Handy–Bessis bounds for a superconducting island with Josephson energy cos φ + cos 2φ

A superconducting island has H = 4n² + V in units of its charging energy e²/2C, with V = cos φ + cos 2φ. The phase φ has period 2π, and n = −i d/dφ counts Cooper pairs, with no cut-off. V has local minima of −1.12 at φ ≈ ±1.82; a local maximum of 0 at φ = π; a local maximum of 2.00 at φ = 0. Bound the lowest level, E₀.

Bounds, including derived ones, are rounded outwards (lower ones down, upper ones up). Widths come from the printed numbers.

The lowest state has no node, so cₜ = ∫ψ cos tφ dφ are the moments of a positive measure. For a test function h, (H − E)h = R with
  R = −4h″ + (cos φ + cos 2φ − E)h.
At E = E₀, ∫Rψ dφ = 0. Taking h = cos tφ gives
  0.5cₜ₊₂ + 0.5cₜ₊₁ + [4t² − E]cₜ + 0.5cₜ₋₁ + 0.5cₜ₋₂ = 0
With c₀ = 1, in terms of E and c₁,
  c₂ = E − c₁
  c₃ = −1 − E − 8c₁ + 2Ec₁
  c₄ = −31E + 2E² + 39c₁ − 4Ec₁
  c₅ = 72 + 100E − 4E² + 537c₁ − 156Ec₁ + 4E²c₁
  c₆ = −71 + 3868E − 314E² + 4E³ − 5520c₁ + 744Ec₁ − 12E²c₁

Their Toeplitz matrix must be positive. Where that fails, some h has R > 0, which the integral above forbids at E₀. At E = −0.3,
  h = 19.3 − 4 cos φ − cos 2φ
  h″ = 4 cos φ + 4 cos 2φ
  R = 3.29 − 0.4 cos φ + cos 2φ − 2.5 cos 3φ − 0.5 cos 4φ
R is positive, with minimum 0.41 at φ ≈ ±1.92. As h > 0 too, the local energy E + R/h exceeds E, and E₀ > −0.3 (Barta).
At E = −0.136,
  h = 2450 − 515 cos φ − 136 cos 2φ + 9 cos 3φ + cos 4φ
  h″ = 515 cos φ + 544 cos 2φ − 81 cos 3φ − 16 cos 4φ
  R = 7.7 − 1.04 cos φ + 3.004 cos 2φ + 0.224 cos 3φ + 0.636 cos 4φ + 5 cos 5φ + 0.5 cos 6φ
R is positive, with minimum 1.0 at φ ≈ ±1.84. Also h > 0, so E₀ > −0.136.
At E = −0.13,
  h = −2445 + 515 cos φ + 136 cos 2φ − 9 cos 3φ − cos 4φ
  h″ = −515 cos φ − 544 cos 2φ + 81 cos 3φ + 16 cos 4φ
  R = 7.65 + 2.95 cos φ + 1.18 cos 2φ − 0.17 cos 3φ − 0.63 cos 4φ − 5 cos 5φ − 0.5 cos 6φ
R is positive, with minimum 1.5 at φ ≈ ±2.50. Here h < 0, so the local energy E + R/h is below E, and E₀ < −0.13.
The table has the best bounds found as more moments are used, each with an exactly checked h. Diagonalization guides the search for E. The interval's width is relative to the first excitation energy, E₁ − E₀ ≈ 3.61.

moments up to | largest parity block | E₀ | width | seconds
harmonic 2 | 2 | [−1.2, 2.1] | 0.91 | 0.03
harmonic 4 | 3 | [−0.25, 0.01] | 0.072 | 0.03
harmonic 6 | 4 | [−0.1349, −0.1309] | 0.0011 | 0.04
harmonic 8 | 5 | [−0.132930, −0.132908] | 6.1×10⁻⁶ | 0.05
harmonic 10 | 6 | [−0.13291929, −0.13291922] | 1.9×10⁻⁸ | 0.06

Perturbation theory about the free island multiplies its lowest state by 1 + h₁ + h₂ + …, with
  h₁ = (−4 cos φ − cos 2φ)/16
  h₂ = (720 cos φ + 144 cos 2φ + 80 cos 3φ + 9 cos 4φ)/18432
Its partial sums, of the terms as rounded, compare with the best bounds on E₀ as follows.

order | energy term | sum | (sum − nearer bound)/(E₁ − E₀)
0 and 1 | 0 | 0 | 0.037
2 | −0.15625 | −0.1562500 | −0.0065
3 | 0.0234375 | −0.1328125 | 3.0×10⁻⁵
4 | ≈ 0.0013012 | −0.1315113 | 3.9×10⁻⁴
5 | ≈ −0.0017416 | −0.1332529 | −9.2×10⁻⁵
6 | ≈ 0.0002872 | −0.1329657 | −1.3×10⁻⁵

Let E* be the lowest level for V = cos φ + 0.5 cos 2φ. With test functions h,
  R = −4h″ + (cos φ + 0.5 cos 2φ − E)h
  0.25cₜ₊₂ + 0.5cₜ₊₁ + [4t² − E]cₜ + 0.5cₜ₋₁ + 0.25cₜ₋₂ = 0
  c₂ = 2E − 2c₁
  c₃ = −2 − 4E − 13c₁ + 4Ec₁
  c₄ = 3 − 120E + 8E² + 152c₁ − 16Ec₁
At E = −0.2,
  h = 44.5 − 10 cos φ − cos 2φ
  h″ = 10 cos φ + 4 cos 2φ
  R = 3.65 − 0.5 cos φ + 1.05 cos 2φ − 3 cos 3φ − 0.25 cos 4φ
R is positive, with minimum 0.32 at φ ≈ ±1.98. Also h > 0, so E* > −0.2.
At E = −0.046,
  h = −41 + 9.6 cos φ + cos 2φ
  h″ = −9.6 cos φ − 4 cos 2φ
  R = 3.164 + 0.7416 cos φ + 0.346 cos 2φ + 2.9 cos 3φ + 0.25 cos 4φ
R is positive, with minimum 0.12 at φ = π. Here h < 0, so the local energy E + R/h is below E, and E* < −0.046.
Moments up to harmonic 10 put E* in [−0.11913211, −0.11913210], and E* − E₀ in [0.01378711, 0.01378719].